Gap of a frustration-free condensate with 6 modes

N bosons with annihilators a, b, c, d, e, f have the Hamiltonian H/N, where H = B₁†B₁ + B₂†B₂ + B₃†B₃ + B₄†B₄ + B₅†B₅ + B₆†B₆ + B₇†B₇ and
B₁ = 2ac − b²
B₂ = 2ae − bd
B₃ = af − be
B₄ = af − cd
B₅ = be − cd
B₆ = bf − 2ce
B₇ = df − 2e²
Bound the least nonzero level Δ as N → ∞.

All bounds are rounded outwards (lower ones down, upper ones up). The percentage width comes from the printed bounds.

H is a sum of positive terms hᵢⱼ, one for each pair of particles. On monomials in the creation operators it acts by differentiation, and is an integer matrix. It conserves n(b) + 2n(c) − 2n(d) − n(e) and n(b) + 2n(c) − n(d) + n(f). Two particles: H = [[4,−4], [−2,2]] on ac,b²; H = [[4,−2], [−2,1]] on ae,bd; H = [[2,−1,−1], [−1,2,−1], [−1,−1,2]] on af,be,cd; H = [[1,−2], [−2,4]] on bf,ce; H = [[1,−4], [−2,8]] on df,e²; and H = 0 on any other pair. So a pair term has norm 9.

Upper bounds. A condensate φ on which every B vanishes has zero energy. Move one boson to an eigenvector of the weighted sum of ∇B∇Bᵀ/|φ|². That state is an eigenstate of H/N up to an error of order 1/√N, so each nonzero eigenvalue x is at least Δ. A search for condensates with low x gave these examples. By amplitudes a:b:c:d:e:f,
0:0:0:1:0:0 has [[0,0,0,0,0,0], [0,1,0,0,0,0], [0,0,2,0,0,0], [0,0,0,0,0,0], [0,0,0,0,0,0], [0,0,0,0,0,1]], x³(x − 1)²(x − 2) = 0, so Δ ≤ 1.
0:0:0:0:0:1 has [[2,0,0,0,0,0], [0,1,0,0,0,0], [0,0,0,0,0,0], [0,0,0,1,0,0], [0,0,0,0,0,0], [0,0,0,0,0,0]], x³(x − 1)²(x − 2) = 0, so Δ ≤ 1.
1:0:0:6:0:0 has [[0,0,0,0,0,0], [0,36,0,0,−12,0], [0,0,76,0,0,−6], [0,0,0,0,0,0], [0,−12,0,0,4,0], [0,0,−6,0,0,38]]/37, x³(37x − 40)(1369x² − 4218x + 2852) = 0, so Δ ≤ (57 − √397)/37 ≤ 1.003.
0:0:1:0:0:6 has [[76,0,0,−6,0,0], [0,36,0,0,−12,0], [0,0,0,0,0,0], [−6,0,0,38,0,0], [0,−12,0,0,4,0], [0,0,0,0,0,0]]/37, x³(37x − 40)(1369x² − 4218x + 2852) = 0, so Δ ≤ (57 − √397)/37 ≤ 1.003.
0:0:0:32:4:1 has [[66,−260,−32,0,0,0], [−260,1057,−136,0,0,0], [−32,−136,2112,0,0,0], [0,0,0,1,−16,32], [0,0,0,−16,256,−512], [0,0,0,32,−512,1024]]/1041, x³(347x − 427)(361227x² − 1122545x + 784806) = 0, so Δ ≤ 1.063.
8:4:1:32:8:4 has [[292,−560,−96,−68,240,64], [−560,1232,−448,120,−456,−48], [−96,−448,2560,64,−96,−320], [−68,120,64,34,−196,120], [240,−456,−96,−196,1316,−1064], [64,−48,−320,120,−1064,1168]]/1185, so Δ ≤ 1.233.

Lower bounds. H² sums products of pair terms that coincide (≥ 0), share one particle (T) or are disjoint (R ≥ 0). If T + tR ≥ κH for n particles and some fixed t, averaging over the n-subsets of N particles gives T + tR(n − 3)/(N − 3) ≥ κH(N − 2)/(n − 2). For large N the left side is at most H², so Δ ≥ κ/(n − 2). For n = 3, κ is the least generalized eigenvalue away from the zero mode. On the classes of connected states on which H acts, leaving out repeated spectra:
a²c,ab²: H = [[8,−4], [−4,2]], T = [[32,−16], [−16,8]], κ = 4
a²f,abe,acd,b²d: H = [[4,−1,−1,0], [−2,6,−1,−4], [−2,−1,6,−4], [0,−2,−2,4]], T = [[8,−6,−6,8], [−12,21,1,−16], [−12,1,17,−12], [8,−8,−6,10]], 14κ³ − 99κ² + 174κ − 32 = 0, κ = 0.2077
abf,ace,b²e,bcd: H = [[3,−2,−2,−1], [−2,12,−4,−2], [−1,−2,6,−1], [−1,−2,−2,3]], T = [[5,−14,−2,3], [−14,96,−40,−14], [−1,−20,24,−1], [3,−14,−2,5]], (2κ − 1)(2κ² − 22κ + 47) = 0, κ = 1/2
ade,bd²: H = [[4,−4], [−2,2]], T = [[4,−4], [−2,2]], κ = 1
adf,ae²,bde,cd²: H = [[3,−4,−1,−2], [−2,16,−2,0], [−1,−4,3,−2], [−1,0,−1,4]], T = [[5,−36,7,−6], [−18,160,−26,8], [7,−52,9,−6], [−3,8,−3,8]], κ³ − 12κ² + 18κ + 2 = 0, κ = −0.1039
aef,bdf,be²,cde: H = [[6,−2,−2,−1], [−2,3,−4,−2], [−1,−2,12,−1], [−1,−2,−2,6]], T = [[17,−2,−20,−3], [−2,6,−16,−2], [−10,−8,72,−10], [−3,−2,−20,17]], (7κ − 20)(7κ² − 56κ + 76) = 0, κ = (28 − 6√7)/7
def,e³: H = [[1,−12], [−2,24]], T = [[16,−192], [−32,384]], κ = 16
That proves nothing.
For n = 4, t = 1, κ is the least generalized eigenvalue away from the zero mode. On the worst classes of connected states on which H acts, leaving out repeated spectra:
a²cf,ab²f,abce,ac²d,b³e,b²cd: H = [[12,−4,−1,−2,0,0], [−4,6,−2,0,−3,−1], [−2,−4,14,−2,−12,−4], [−2,0,−1,12,0,−4], [0,−1,−2,0,12,−1], [0,−1,−2,−4,−3,6]], T + R = [[106,−44,−13,−40,24,16], [−44,36,−18,16,−18,2], [−26,−36,170,−26,−216,−36], [−40,16,−13,106,24,−44], [8,−6,−36,8,120,−6], [16,2,−18,−44,−18,36]], (41κ² − 509κ + 682)(29κ³ − 765κ² + 6264κ − 16180) = 0, κ = 1.528
a²df,a²e²,abde,acd²,b²d²: H = [[5,−4,−1,−2,0], [−2,24,−2,0,0], [−2,−8,7,−2,−8], [−2,0,−1,8,−4], [0,0,−2,−2,6]], T + R = [[18,−72,1,−18,16], [−36,448,−50,8,16], [2,−200,54,−4,−56], [−18,16,−2,42,−24], [8,16,−14,−12,28]], 61κ⁴ − 1851κ³ + 15268κ² − 41334κ + 21412 = 0, κ = 0.6712
ad²f,ade²,bd²e,cd³: H = [[4,−4,−1,−3], [−4,16,−4,0], [−1,−4,4,−3], [−1,0,−1,6]], T + R = [[12,−40,14,−18], [−40,176,−56,24], [14,−56,20,−18], [−6,8,−6,24]], 5κ³ − 77κ² + 232κ − 52 = 0, κ = 0.2435
adf²,ae²f,bdef,be³,cd²f,cde²: H = [[6,−4,−1,0,−2,0], [−4,18,−2,−3,0,−1], [−2,−4,5,−12,−2,−4], [0,−1,−2,30,0,−1], [−2,0,−1,0,6,−4], [0,−1,−2,−3,−4,18]], T + R = [[28,−56,2,24,−16,16], [−56,234,−24,−108,16,−22], [4,−48,44,−288,4,−48], [8,−36,−48,696,8,−36], [−16,16,2,24,28,−56], [16,−22,−24,−108,−56,234]], (34κ² − 577κ + 1520)(16κ³ − 591κ² + 5340κ − 6464) = 0, κ = 1.427
So Δ ≥ 0.121.

Lower bounds on Δ as n grows. Knabe's version uses only the n-particle gap ε and the pair term's norm, and the other columns are κ/(n − 2):
n | largest matrix | gap ε of H ≥ | Knabe (ε − 9)/(n − 2) | t = 0 | t = 1 | t = 100 | seconds
3 | 4 | 4 | none | fails (≈ −0.10) | fails (≈ −0.10) | fails (≈ −0.10) | 0.05
4 | 8 | 4.882 | none | 0.121 | 0.121 | 0.121 | 0.2
5 | 10 | 5.779 | none | 0.270 | 0.270 | 0.270 | 0.4
7 | 20 | 7.624 | none | 0.454 | 0.454 | 0.454 | 0.8
10 | 47 | 10.47 | 0.183 | 0.575 | 0.592 | 0.604 | 2

So 0.604 ≤ Δ ≤ 1, a width of 40% of the upper bound. A worst state (uncertified) at n = 10, t = 100 has mean composition 14:6:<1:72:2:6%, against 0:0:0:100:0:0% for the nearest tied best condensate above.